Bounds on the addition energy of a 10-site piece of the triangular lattice in the Hubbard model

The sites, with one orbital each, lie on a triangular grid:

       1
 2   3   4   5
   6   7   8   9
        10

The 17 nearest-neighbour bonds are 2–3–4–5, 6–7–8–9, 1–3, 1–4, 2–6, 3–6, 3–7, 4–7, 4–8, 5–8, 5–9, 7–10 and 8–10. The Hamiltonian is H = −t Σ hᵢⱼ + U Σ nᵢ↑nᵢ↓, where hᵢⱼ = Σσ (c†ᵢσ cⱼσ + h.c.) hops along a bond. Here t = 1 and U = 12, so energies are in units of t.

E(N) is the lowest energy of this finite lattice model with N electrons and any spin. We bound Δ = E(7) + E(5) − 2E(6).

Bounds are rounded outwards (lower ones down, upper ones up). Differences and percentages come from the printed numbers.

The one-electron levels are −3.869, −2.195, −1.065, −0.741, 0.439, 0.698, 1.222, 1.453, 1.949 and 2.109, so six free electrons close a shell below a gap of 0.324. Site by site, the frontier orbitals are (0.51, −0.07, 0.17, 0.37, 0.25, −0.25, −0.37, −0.17, 0.07, −0.51) at −1.065 and (0.31, −0.48, −0.02, 0.25, −0.34, −0.34, 0.25, −0.02, −0.48, 0.31) at −0.741.

energy | N = 5 | N = 6 | N = 7 | second difference
free electrons | −13.193 | −14.258 | −14.999 | 0.324
least interaction energy | 0 | 0 | 0 | 0
best determinant found (upper bounds) | −8.084 | −7.608 | −6.905 | 0.227
Lanczos vector (upper bounds) | −10.210 | −10.082 | −9.374 | 0.580

The Lanczos vectors have spins 1/2, 1 and 1/2. To prove Δ > 0, lower bounds on E(5) and E(7) must add up to more than 2×(−10.082) = −20.164. For each N we minimize ⟨H⟩ over moments for which ⟨A†B⟩ is a positive semidefinite matrix and ⟨A†(Σnᵢ − N)⟩ = 0, averaging over the symmetry (1↔10, 2↔9, 3↔8, 4↔7, 5↔6), and verify the dual solution in interval arithmetic. For N = 5 and 7 every multiplet has a member with total Sᶻ = ½, so that is fixed too. Rung 0 draws A and B from 1, cᵢσ, nᵢ, nᵢ↑nᵢ↓, cᵢ↑cᵢ↓ and the spins Sᵢ, and each later rung adds a family, all together with adjoints, spin-rotated images and i ↔ j.

rung | added | most moments | seconds | E(5) ≥ | E(6) ≥ | E(7) ≥ | Δ ≥ | Δ ≤
0 | – | 325 | 0.2 | −13.193 | −14.258 | −14.999 | −8.028 | 8.932
1 | nᵢ↓cᵢ↑ on the 10 sites | 465 | 0.3 | −11.553 | −11.820 | −10.967 | −2.356 | 4.056
2 | Sᶻᵢcⱼ↑ + S⁻ᵢcⱼ↓ on the 17 bonds | 1546 | 5.0 | −10.648 | −10.711 | −10.063 | −0.547 | 1.838
3 | c†ᵢσ cⱼσ′ and cᵢσ cⱼσ′ on the 17 bonds | 2899 | 25 | −10.577 | −10.684 | −10.023 | −0.436 | 1.784
4 | nᵢcⱼ↑ on the 17 bonds | 4481 | 70 | −10.509 | −10.581 | −9.906 | −0.251 | 1.578

No rung decides the sign of Δ, which the trial states put at 0.580. The last brackets on the three energies are 0.299, 0.499 and 0.532 wide, which makes that on Δ 1.829 wide, or 315% of the trial states' |Δ|.

Rung 3 gives these bounds when it is told less about the sector.

rung 3 with | E(5) ≥ | E(6) ≥ | E(7) ≥ | Δ ≥ | Δ ≤
no condition on Sᶻ | −10.633 | −10.684 | −10.081 | −0.550 | 1.784
only ⟨Σnᵢ⟩ = N | −10.633 | −10.685 | −10.082 | −0.551 | 1.786

These are some of the last rung's uncertified moments, with the symmetry-averaged trial states' in brackets.

moment | N = 5 | N = 6 | N = 7
⟨n₁⟩ | 0.497 (0.501) | 0.667 (0.676) | 0.797 (0.807)
⟨n₂⟩ | 0.462 (0.457) | 0.600 (0.611) | 0.755 (0.738)
⟨n₃⟩ | 0.533 (0.543) | 0.588 (0.590) | 0.628 (0.640)
⟨n₄⟩ | 0.505 (0.493) | 0.565 (0.521) | 0.646 (0.657)
⟨n₅⟩ | 0.503 (0.506) | 0.580 (0.601) | 0.673 (0.658)
Σ⟨nᵢ↑nᵢ↓⟩ | 0.071 (0.086) | 0.097 (0.109) | 0.126 (0.142)

Around other electron numbers, rung 2 gives:

N | E(N) ≥ | E(N) ≤ | Δ ≥ | trial Δ | Δ ≤
2 | −7.105 | −7.048 | – | – | –
3 | −8.907 | −8.751 | 0.254 | 0.590 | 0.902
4 | −10.143 | −9.864 | 0.173 | 0.767 | 1.325
5 | −10.648 | −10.210 | −0.434 | 0.474 | 1.350
6 | −10.711 | −10.082 | −0.547 | 0.580 | 1.838
7 | −10.063 | −9.374 | −0.824 | 0.425 | 1.803
8 | −8.861 | −8.241 | −0.231 | 1.325 | 2.565
9 | −6.650 | −5.783 | −0.592 | 0.523 | 2.257
10 | −3.297 | −2.802 | – | – | –